A sum of squares for three coupled anharmonic coordinates

(a) A particle in three dimensions has H = −∇² + V with V = 9x⁴ + 9x²y² + 9x²z² + y⁴ − y²z²/2 + 4z⁴ + y² (ħ²/2m = 1). E₀ is its lowest energy. Enclose E₀ between a sum of squares and a Gaussian.
(b) As in (a), with V = 9x⁴ + 9x²y² + 9x²z² + y⁴ − y²z² + 4z⁴ + y².
(c) As in (a), with V = 9x⁴ + 9x²y² + 9x²z² + y⁴ − 2y²z² + 4z⁴ + y².

Bounds are rounded outwards (lower ones down, upper ones up). Gaps and percentages come from the rounded numbers as printed.

(a) For any real vector field W, H = ΣAᵢ†Aᵢ + U with Aᵢ = ∂ᵢ + Wᵢ and U = V + div W − |W|². So E₀ ≥ min U.

W = (3x/2, 3y/2, 3z/2) has div W = 9/2 and |W|² = 9x²/4 + 9y²/4 + 9z²/4, so
  U = 9x⁴ + 9x²y² + 9x²z² + y⁴ − y²z²/2 + 4z⁴ − 9x²/4 − 5y²/4 − 9z²/4 + 9/2
    = 9(x² + y²/9 + z²/6 − 1/8)² + (8/9)(y² − 15z²/32 − 9/16)² + (455/128)(z² − 30/91)² + 7x²y² + 6x²z² + 21501/5824
and E₀ ≥ 21501/5824 > 3.69.

W = (5x/2, 3y/2, 7z/4) has div W = 23/4 and |W|² = 25x²/4 + 9y²/4 + 49z²/16, so
  U = 9x⁴ + 9x²y² + 9x²z² + y⁴ − y²z²/2 + 4z⁴ − 25x²/4 − 5y²/4 − 49z²/16 + 23/4
    = 9(x² + y²/6 + z²/2 − 25/72)² + (3/4)(y² − 4z²/3 − 5/36)² + (5/12)(z² − 31/120)² + 6x²y² + 5917/1280
and E₀ ≥ 5917/1280 > 4.62.

Upper bound. Let ψ² be Gaussian with variances (α, β, δ) and mean 0, so that its kinetic energy is 1/(4α) + 1/(4β) + 1/(4δ). Here ⟨V⟩ = 27α² + 9αβ + 9αδ + 3β² − βδ/2 + 12δ² + β. With α = 3/20, β = 3/10 and δ = 1/5, E₀ ≤ (5/3 + 5/6 + 5/4) + (243/400 + 81/200 + 27/100 + 27/100 − 3/100 + 12/25 + 3/10) = 2421/400 < 6.06.

So 4.62 ≤ E₀ ≤ 6.06, a gap of 24% of the zero-point energy. Numerically (uncertified) E₀ ≈ 5.943. On the same scale the lower bounds 3.69 and 4.62 miss it by 38% and 22%, and the upper by 2.0%.

(b) W = (3x/2, 3y/2, 3z/2) has div W = 9/2 and |W|² = 9x²/4 + 9y²/4 + 9z²/4, so
  U = 9x⁴ + 9x²y² + 9x²z² + y⁴ − y²z² + 4z⁴ − 9x²/4 − 5y²/4 − 9z²/4 + 9/2
    = 9(x² + y²/6 + z²/9 − 13/72)² + (3/4)(y² − 8z²/9 − 17/36)² + (89/27)(z² − 34/89)² + 6x²y² + 7x²z² + x² + 5067/1424
and E₀ ≥ 5067/1424 > 3.55.

W = (8x/3, 4y/3, 2z) has div W = 6 and |W|² = 64x²/9 + 16y²/9 + 4z², so
  U = 9x⁴ + 9x²y² + 9x²z² + y⁴ − y²z² + 4z⁴ − 64x²/9 − 7y²/9 − 4z² + 6
    = 9(x² + y²/6 + 4z²/9 − 32/81)² + (3/4)(y² − 14z²/9 + 22/81)² + (11/27)(z² − 25/99)² + 6x²y² + x²z² + 4022/891
and E₀ ≥ 4022/891 > 4.51.

Upper bound. Here ⟨V⟩ = 27α² + 9αβ + 9αδ + 3β² − βδ + 12δ² + β. With α = 3/20, β = 3/10 and δ = 1/5, E₀ ≤ (5/3 + 5/6 + 5/4) + (243/400 + 81/200 + 27/100 + 27/100 − 3/50 + 12/25 + 3/10) = 2409/400 < 6.03.

So 4.51 ≤ E₀ ≤ 6.03, a gap of 26% of the zero-point energy. Numerically (uncertified) E₀ ≈ 5.914. On the same scale the lower bounds 3.55 and 4.51 miss it by 40% and 24%, and the upper by 2.0%.

(c) W = (3x/2, 3y/2, 3z/2) has div W = 9/2 and |W|² = 9x²/4 + 9y²/4 + 9z²/4, so
  U = 9x⁴ + 9x²y² + 9x²z² + y⁴ − 2y²z² + 4z⁴ − 9x²/4 − 5y²/4 − 9z²/4 + 9/2
    = 9(x² + y²/6 + z²/18 − 17/72)² + (3/4)(y² − 13z²/9 − 13/36)² + (65/27)(z² − 151/260)² + 6x²y² + 8x²z² + 2x² + 803/260
and E₀ ≥ 803/260 > 3.08.

W = (8x/3, 4y/3, 5z/3) has div W = 17/3 and |W|² = 64x²/9 + 16y²/9 + 25z²/9, so
  U = 9x⁴ + 9x²y² + 9x²z² + y⁴ − 2y²z² + 4z⁴ − 64x²/9 − 7y²/9 − 25z²/9 + 17/3
    = 9(x² + y²/9 + 11z²/27 − 32/81)² + (8/9)(y² − 19z²/12 + 1/144)² + (5/18)(z² + 1/4)² + 7x²y² + 5x²z²/3 + 5501/1296
and E₀ ≥ 5501/1296 > 4.24.

Upper bound. Here ⟨V⟩ = 27α² + 9αβ + 9αδ + 3β² − 2βδ + 12δ² + β. With α = 3/20, β = 3/10 and δ = 1/5, E₀ ≤ (5/3 + 5/6 + 5/4) + (243/400 + 81/200 + 27/100 + 27/100 − 3/25 + 12/25 + 3/10) = 477/80 < 5.97.

So 4.24 ≤ E₀ ≤ 5.97, a gap of 30% of the zero-point energy. Numerically (uncertified) E₀ ≈ 5.853. On the same scale the lower bounds 3.08 and 4.24 miss it by 47% and 28%, and the upper by 2.0%.